Covering a molecule with small reduced density matrices: one C=C bond and one C–H σ bond of maleimide with its C4–H9 bond stretched to 1.45 Å

Maleimide (C₄H₃NO₂, SMILES O=C1C=CC(=O)N1, with its heavy atoms numbered from the left), with its C4–H9 bond stretched from 1.07 to 1.45 Å. Bond lengths in Å: C3–C4 1.33. We keep 6 electrons in 6 localized RHF/6-31G orbitals, and freeze the other 44. Filled in the mean field: 1 = σ(C3–C4), 2 = σ(C4–H9), 3 = π(C3–C4). Empty: 4 = σ*(C4–H9), 5 = π*(C3–C4), 6 = σ*(C3–C4).

H = Σ h_pq E_pq + ½ Σ (pq|rs)(E_pq E_rs − δ_qr E_ps), where E_pq = a_p†a_q + b_p†b_q, and a and b annihilate up and down electrons. Our bounds are for this finite model, defined by these rounded integrals, with h_pq = h_qp, (pq|rs) = (qp|rs) = (rs|pq) and all others zero. Repulsion integrals under 8 were replaced by their mean field. All energies are in millihartree.
h11 = −3416, h22 = −2602, h33 = −2517, h44 = −2083, h55 = −2312, h66 = −2097, h12 = −77, h14 = −3, h16 = 144, h24 = −393, h26 = 72, h35 = 181, h46 = 63
(11|11) = 760, (11|22) = 381, (11|33) = 503, (11|44) = 386, (11|55) = 520, (11|66) = 682, (22|22) = 584, (22|33) = 337, (22|44) = 569, (22|55) = 368, (22|66) = 390, (33|33) = 437, (33|44) = 332, (33|55) = 457, (33|66) = 487, (44|44) = 601, (44|55) = 364, (44|66) = 394, (55|55) = 501, (55|66) = 526, (66|66) = 666
(12|12) = 16, (13|13) = 60, (14|14) = 18, (15|15) = 25, (16|16) = 146, (23|23) = 16, (24|24) = 163, (25|25) = 24, (26|26) = 20, (34|34) = 11, (35|35) = 135, (36|36) = 25, (45|45) = 17, (46|46) = 20, (56|56) = 41
(11|12) = −8, (11|14) = −19, (11|24) = 115, (11|26) = −33, (22|12) = 21, (22|14) = 24, (22|16) = −77, (22|24) = 21, (22|26) = 9, (22|35) = −100, (33|14) = −8, (33|24) = 84, (33|26) = −15, (44|12) = 16, (44|14) = 20, (44|16) = −82, (44|24) = −11, (44|26) = 8, (44|35) = −98, (55|24) = 101, (55|26) = −14, (66|12) = −8, (66|14) = −16, (66|24) = 120, (66|26) = −24
(12|14) = 15, (12|16) = −16, (12|24) = 9, (12|26) = −9, (12|35) = −14, (12|46) = −12, (13|23) = 10, (13|25) = −18, (13|45) = −13, (13|56) = 45, (14|16) = −9, (14|26) = −9, (14|35) = −9, (14|46) = −14, (15|23) = −9, (15|25) = 8, (15|36) = 25, (16|24) = −40, (16|26) = −11, (16|35) = 107, (16|46) = −11, (23|25) = −18, (23|34) = 12, (23|45) = −15, (24|35) = −41, (24|46) = 8, (25|34) = −14, (25|45) = 19, (25|56) = −13, (26|35) = −13, (26|46) = 17, (34|45) = −13, (35|46) = −11, (45|56) = −9

We want to raise a lower bound on the energy E of the lowest singlet by treating small clusters of orbitals exactly. Which clusters should they be, and how much does it matter that they agree where they overlap? The variational 2-RDM (two-electron reduced density matrix) lower bound, or bootstrap, is a semidefinite program. Its unknowns are the one- and two-body moments (expectation values), and it minimizes ⟨H⟩ under conditions that the true state meets. The moments that it finds, the minimizer, need not be those of any state. They can be taken real, and averaged over spin rotations and the changes of orbitals' signs that leave H unchanged. We start with the sum rules ⟨N⟩ = 6, ⟨E_pq N⟩ = 6⟨E_pq⟩ and ⟨S²⟩ = 0, and with ⟨O†O⟩ ≥ 0 for every O that removes two electrons (the P condition), adds two (Q) or moves one (G). At each step we try several further conditions, and keep the cheapest that gains at least nine tenths as much as the best.

For orbital 1, say, n1 = E11, m1 = 2 − n1, S1 is its spin, and z1, s1 and d1 project on zero, single and double occupation. A configuration lists the number of electrons in each orbital. The upper bound comes from a trial state, here the lowest singlet eigenvector, at −10666.885. Its main configurations, with their weights rounded down, are 222000 93.8%, 220020 2.4%, 202200 2.0%, 121011 0.73%, 211110 0.33%, 022002 0.25%. Numbers are computed in floating point unless they are called proved. Proved bounds are rounded outwards. Unproved energies and gains can be off by 1 in their last digit, as we round them so that they add up. Working uses the printed numbers, an expectation value given without working uses the unrounded moments, and a 0 may be a small number rounded.

Step 1. P, Q and G give −10672.247, which leaves a gap of 5.362. We show a few of the moments, rounded, in units of 10⁻⁴. We mostly pick ones that differ a lot from the trial state's, or that a test below depends on.
moment | meaning | trial state | minimizer
d4 | σ*(C4–H9) doubly occupied | 219 | 248
m2n5 | holes in σ(C4–H9) times electrons in π*(C3–C4) | 76 | 201
n4n5 | electrons in σ*(C4–H9) times electrons in π*(C3–C4) | 68 | 200
S1·S4 | spin correlation of σ(C3–C4) and σ*(C4–H9) | 0 | 5
S4·S5 | spin correlation of σ*(C4–H9) and π*(C3–C4) | −25 | −27
E53² | a pair from π(C3–C4) to π*(C3–C4) | −3122 | −3298
E61E53 | electrons from σ(C3–C4) to σ*(C3–C4) and from π(C3–C4) to π*(C3–C4) | −1563 | −1642
Against the trial state, the minimizer changes the terms of H that move no electrons by +6.43. Among the others, it saves most on moving a pair from π(C3–C4) to π*(C3–C4) (−2.37), then two electrons from σ(C3–C4) and π(C3–C4) to π*(C3–C4) and σ*(C3–C4) (−1.96), then a pair from σ(C4–H9) to σ*(C4–H9) (−1.87).
With K = n4 + n5 + n6 electrons excited, ⟨K(K − 1)⟩/⟨K⟩ would be 1 for double excitations alone. It is 1.08 in the trial state and 1.39 in the minimizer, whose excitations come in larger bunches.

Erdahl's T1 condition is ⟨O†O + OO†⟩ ≥ 0 for any sum O of products of three annihilators. The three-body terms cancel. T2 is like T1, but for products of a creator followed by two annihilators. The negative eigenvalues of the whole T1 matrix, over spin orbitals, add up to −1176 in those units, with most weight on products of the orbitals 245 (12%), 234 (11%), 235 (7%) and 156 (5%). Those of T2 add up to −5444, led by 5†24 (5%), 3†24 (5%), 2†25 (4%) and 2†24 (4%).

To find the numbered tests, we scan thousands of simple inequalities at the minimizer, and pick a few that it breaks, favouring short ones with a large estimated gain.

(1) W = S4·S5 − S1·S4 vanishes unless σ*(C4–H9) has an unpaired electron. If only orbital 5 has one too, W ≥ −¾, and if only 1 has, W ≥ −¼. If both have, W is 0 in the quartet and ±½√3 in the doublets. So, rounding down, W ≥ −⅞ s4.
⟨⅞ s4 + S4·S5 − S1·S4⟩ = ⅞(21) + (−27) − 5 ≈ −13.6, which is impossible. The trial state gives 13.9.

(2) The spin of π*(C3–C4) can couple to σ*(C4–H9) only while that holds one electron, and S4·S5 is −¾ in a singlet and ¼ in a triplet. So S4·S5 ≥ −¾ s4.
⟨¾ s4 + S4·S5⟩ = ¾(21) + (−27) = −11.25, which is impossible. The trial state gives 8.5.

We can ask that a few orbitals have a positive reduced density matrix, with only the electron numbers and spins that the other orbitals can complete. Its higher moments are new unknowns, shared with any other condition on those orbitals.
A condition's cost is its number of Lagrange multipliers: one for an equation or inequality, and r(r + 1)/2 for each spin block with r rows, which makes 2034 for P, Q and G. Its least eigenvalue is that of its matrix at the current minimizer, in the moments' units, with a row for each distinct product of operators. Its gain is the rise in the bound when we add it and solve again. A density matrix has a row for each allowed state. Higher moments are chosen to make the least eigenvalue as large as possible, even where kept conditions share them.
We rank the small sets of orbitals by an estimate of their gain, and try the leading ones and a few others.
condition | cost | least eigenvalue | gain
density matrix of {4,5} | 15 | −1.9 | 0.087
density matrix of {1,4,5} | 105 | −1.6 | 0.285
density matrix of {2,3,4} | 105 | −2.1 | 0.543
density matrix of {2,3,5} | 105 | −1.5 | 0.270
density matrix of {2,4,5} | 105 | −2.4 | 0.630
We keep the density matrix of {2,4,5}, and the gap falls to 4.732.

T2′ extends T2 by letting each of its two squares add its own single annihilators, on any of the same orbitals, to O. Braces limit O to some orbitals. Doublet or quartet limits O to that spin. Occupation probabilities are only the diagonal of a density matrix: each pattern of up and down electrons on the orbitals gets a nonnegative probability. Three-positivity is ⟨O†O⟩ ≥ 0 for every O with terms of degree one and three, with the three-body moments as new unknowns.
How much of that density matrix was needed? Each of these follows from it, and is tried in its place.
condition | cost | least eigenvalue | gain | part of its gain
occupation probabilities of {2,4,5} | 36 | −0.47 | 0.103 | 16%
T1 on {2,4,5} | 37 | −11 | 0.323 | 51%
quartet T2 on {2,4,5} | 45 | −22 | 0.225 | 36%
density matrices of {2,4}, {2,5} and {4,5} | 45 | −3.3 | 0.104 | 17%
T2′ on {2,4,5} | 606 | −32 | 0.475 | 75%
T1 on {2,4,5} plus T2′ on {2,4,5} | 643 | – | 0.495 | 79%
three-positivity on {2,4,5} | 1094 | −16 | 0.615 | 98%

Step 2.
moment | meaning | trial state | minimizer
d6 | σ*(C3–C4) doubly occupied | 31 | 42
m1m2 | holes in σ(C3–C4) times holes in σ(C4–H9) | 16 | 105
m1n5 | holes in σ(C3–C4) times electrons in π*(C3–C4) | 95 | 137
m2n6 | holes in σ(C4–H9) times electrons in σ*(C3–C4) | 21 | 105
E53² | a pair from π(C3–C4) to π*(C3–C4) | −3122 | −3293
⟨K(K − 1)⟩/⟨K⟩ is 1.40, against 1.08 in the trial state.

(3) An odd number of electrons in σ(C3–C4), π*(C3–C4) and σ*(C3–C4) leaves a net spin. With Y = m1 − n5 − n6 + 1 and T = S1 + S5 + S6, Y + 2Tz is odd, so its square is at least 1, and averaging over rotations gives 3Y² + 4T² ≥ 3.
⟨Y²⟩ = ⟨1 + 3 m1 − n5 − n6 + 2 z1 + 2 d5 + 2 d6 − 2 m1n5 − 2 m1n6 + 2 n5n6⟩ = 10000 + 3(165) − 703 − 160 + 2(40) + 2(300) + 2(42) − 2(137) − 2(236) + 2(117) = 9884
⟨T²⟩ = ⟨¾ s1 + ¾ s5 + ¾ s6 + 2 S1·S5 + 2 S1·S6 + 2 S5·S6⟩ = ¾(85) + ¾(102) + ¾(76) + 2(25) + 2(−50) + 2(−44) ≈ 59
⟨3Y² + 4T² − 3⟩ = 3(9884) + 4(59) − 30000 = −112, which is impossible. The trial state gives 64.

(4) The spin of σ*(C3–C4) can't pair fully with σ(C3–C4) and π*(C3–C4) at once. They have spin j ≤ 1, and its product with a spin ½ is at least −(j + 1)/2. So S6·(S1 + S5) ≥ −s6.
⟨s6 + S1·S6 + S5·S6⟩ = 76 + (−50) + (−44) = −18, which is impossible. The trial state gives 7.2.

An independent density matrix keeps its higher moments to itself, which matters only if it has two or more orbitals in common with another.
condition | cost | least eigenvalue | gain if independent | gain
density matrix of {1,2,4} | 105 | −1.9 | 0.334 | 0.444
density matrix of {1,4,5} | 105 | −1.9 | 0.118 | 0.119
density matrix of {1,5,6} | 105 | −0.56 | – | 0.227
density matrix of {2,3,4} | 105 | −0.33 | 0.136 | 0.146
density matrix of {2,3,6} | 105 | −2.0 | – | 0.221
density matrix of {2,4,6} | 105 | −1.6 | 0.389 | 0.460
We keep the density matrix of {2,4,6}, and the gap falls to 4.272.

Step 3.
moment | meaning | trial state | minimizer
d6 | σ*(C3–C4) doubly occupied | 31 | 42
m3n4 | holes in π(C3–C4) times electrons in σ*(C4–H9) | 69 | 178
n4n5 | electrons in σ*(C4–H9) times electrons in π*(C3–C4) | 68 | 170
S1·S6 | spin correlation of σ(C3–C4) and σ*(C3–C4) | −46 | −49
E53² | a pair from π(C3–C4) to π*(C3–C4) | −3122 | −3299
⟨K(K − 1)⟩/⟨K⟩ is 1.37, against 1.08 in the trial state.

The negative eigenvalues of T1 add up to −934, led by 234 (13%), 245 (11%), 156 (8%) and 235 (7%). Those of T2 add up to −4002, led by 2†24 (4%), 2†25 (4%), 4†24 (4%) and 5†24 (3%).

(5) W = 2 S1·S6 + S5·S6 vanishes unless σ*(C3–C4) has an unpaired electron. If only orbital 1 has one too, W ≥ −3/2, and if only 5 has, W ≥ −¾. If both have, W is ¾ in the quartet and −¾ ± ½√3 in the doublets. So, rounding down, W ≥ −(13/8) s6.
⟨(13/8) s6 + 2 S1·S6 + S5·S6⟩ = (13/8)(74) + 2(−49) + (−36) = −13.75, which is impossible. The trial state gives 15.1.

condition | cost | least eigenvalue | gain if independent | gain
density matrix of {1,2,4} | 105 | −1.3 | 0.145 | 0.226
density matrix of {1,2,5} | 105 | −0.57 | 0.028 | 0.053
density matrix of {1,4,6} | 105 | −1.1 | 0.119 | 0.121
density matrix of {1,5,6} | 105 | −0.40 | – | 0.180
We keep the density matrix of {1,2,4}, and the gap falls to 4.046.

In one more step we solve with 4 conditions, but the one that we would keep narrows the gap by only 3%. We stop without it.

These three additions cost 315. Leaving out each addition in turn would lose 0.596, 0.242 and 0.226. For comparison, P, Q and G would leave 3.509 with the density matrices of all triples at a cost of 2100, or 1.014 with all of T1 at a cost of 2695, or 0.150 with all of T2′ at a cost of 30201.

For the conditions that we kept, the Lagrange multipliers write H as a constant plus terms with nonnegative expectation values (a sum-of-squares certificate, too long to print). Rounding them and the trial state, checking in exact arithmetic and rounding the result outwards proves −10670.932 ≤ E ≤ −10666.884.
Evaluating the certificate in the trial state shows where the remaining gap is, rounded so as to add up: 0.508 in P, 0.508 in Q, 2.237 in G, 0.324 in the density matrix of {2,4,5}, 0.345 in the density matrix of {2,4,6} and 0.124 in the density matrix of {1,2,4}.